Ground state of 6 logarithmic charges on the interval (−1, 2) beside 3 fixed charges

6 classical unit charges move on the interval (−1, 2), with the pair energy −ln|x − x′|. Each also has the energy U(x) = −(1/2) ln|x + 1| − 2 ln|x| − (1/2) ln|x − 2|, from a charge 1/2 fixed at −1, a charge 2 fixed at 0 and a charge 1/2 fixed at 2. Find the lowest energy E₀, and how many charges lie on each side of 0.

Bounds, including the cost of any other n, are rounded outwards (lower ones down, upper ones up). Gaps come from the printed bounds.

With the order fixed, and the number n of charges left of 0, every term is convex, so the energy lies above its tangent plane and a stationary point is that sector's minimum. Following Stieltjes, let y = Π(x − x_i). The force on x_i from the other mobile charges is y″/(2y′), and must equal U′ = −(1/2)/(x + 1) − 2/x − (1/2)/(x − 2). So (x³ − x² − 2x)y″ + (6x² − 5x − 8)y′ vanishes at all 6 zeros of y, and is a multiple of y. The leading power fixes the factor as 66x + λ, with λ still free.

Moving 66xy to the left leaves a tridiagonal eigenvalue problem for λ:
1 ↦ −66x
x ↦ −60x² − 5x − 8
x² ↦ −52x³ − 12x² − 20x
x³ ↦ −42x⁴ − 21x³ − 36x²
x⁴ ↦ −30x⁵ − 32x⁴ − 56x³
x⁵ ↦ −16x⁶ − 45x⁵ − 80x⁴
x⁶ ↦ −60x⁶ − 108x⁵
The leading minors of λ minus this matrix, by the three-term recursion, are
λ
λ² + 5λ − 528
λ³ + 17λ² − 1668λ − 6336
λ⁴ + 38λ³ − 3183λ² − 50724λ + 855360
λ⁵ + 70λ⁴ − 4319λ³ − 192564λ² + 3155328λ + 42273792
λ⁶ + 115λ⁵ − 3569λ⁴ − 478119λ³ + 2129148λ² + 306001152λ − 150543360
λ⁷ + 175λ⁶ + 1603λ⁵ − 813219λ⁴ − 19094760λ³ + 766500624λ² + 12757118976λ − 82081714176

The last has 7 real roots. Each gives a y with a different n, as isolating its zeros in interval arithmetic shows, so every sector is covered. Σx and E use the unrounded zeros.
λ | Σx | zeros | n | E, at least
−117.994 | −3.625 | −0.977, −0.884, −0.731, −0.539, −0.337, −0.156 | 6 | 26.0047
−80.856 | −1.303 | −0.972, −0.857, −0.669, −0.441, −0.213, 1.849 | 5 | 12.8999
−48.403 | 0.725 | −0.964, −0.819, −0.584, −0.305, 1.493, 1.904 | 4 | 4.3198
−20.194 | 2.488 | −0.953, −0.763, −0.454, 1.106, 1.625, 1.927 | 3 | −0.4278
5.108 | 4.069 | −0.936, −0.666, 0.757, 1.282, 1.693, 1.94 | 2 | −1.778011
30.105 | 5.632 | −0.896, 0.494, 0.955, 1.391, 1.739, 1.949 | 1 | 0.1666
57.233 | 7.327 | 0.327, 0.696, 1.098, 1.475, 1.775, 1.956 | 0 | 5.7951
Each sector attains its E, so −1.778011 ≤ E₀ ≤ −1.778010, with n = 2. Any other n costs at least 1.3 more. For n = 2, y ≈ x⁶ − 4.069x⁵ + 3.197x⁴ + 4.926x³ − 5.916x² − 1.269x + 1.987.

Cluster bounds, for comparison. Averaging over all subsets of m charges, E is 30/(m(m − 1)) times the mean energy of a subset in the weaker field tU, with t = (m − 1)/5. The same equation gives a subset's minimum. The last column is the gap per pair, relative to the unit coupling.
m | t | best positions | minimum | factor | lower bound | gap
2 | 1/5 | −0.883, 1.839 | −1.00832 | 15 | −15.125 | 89%
3 | 2/5 | −0.891, 1.046, 1.901 | −1.64208 | 5 | −8.211 | 43%
4 | 3/5 | −0.894, 0.73, 1.465, 1.926 | −1.71490 | 5/2 | −4.288 | 17%
5 | 4/5 | −0.936, −0.62, 0.954, 1.564, 1.927 | −1.94922 | 3/2 | −2.924 | 7.6%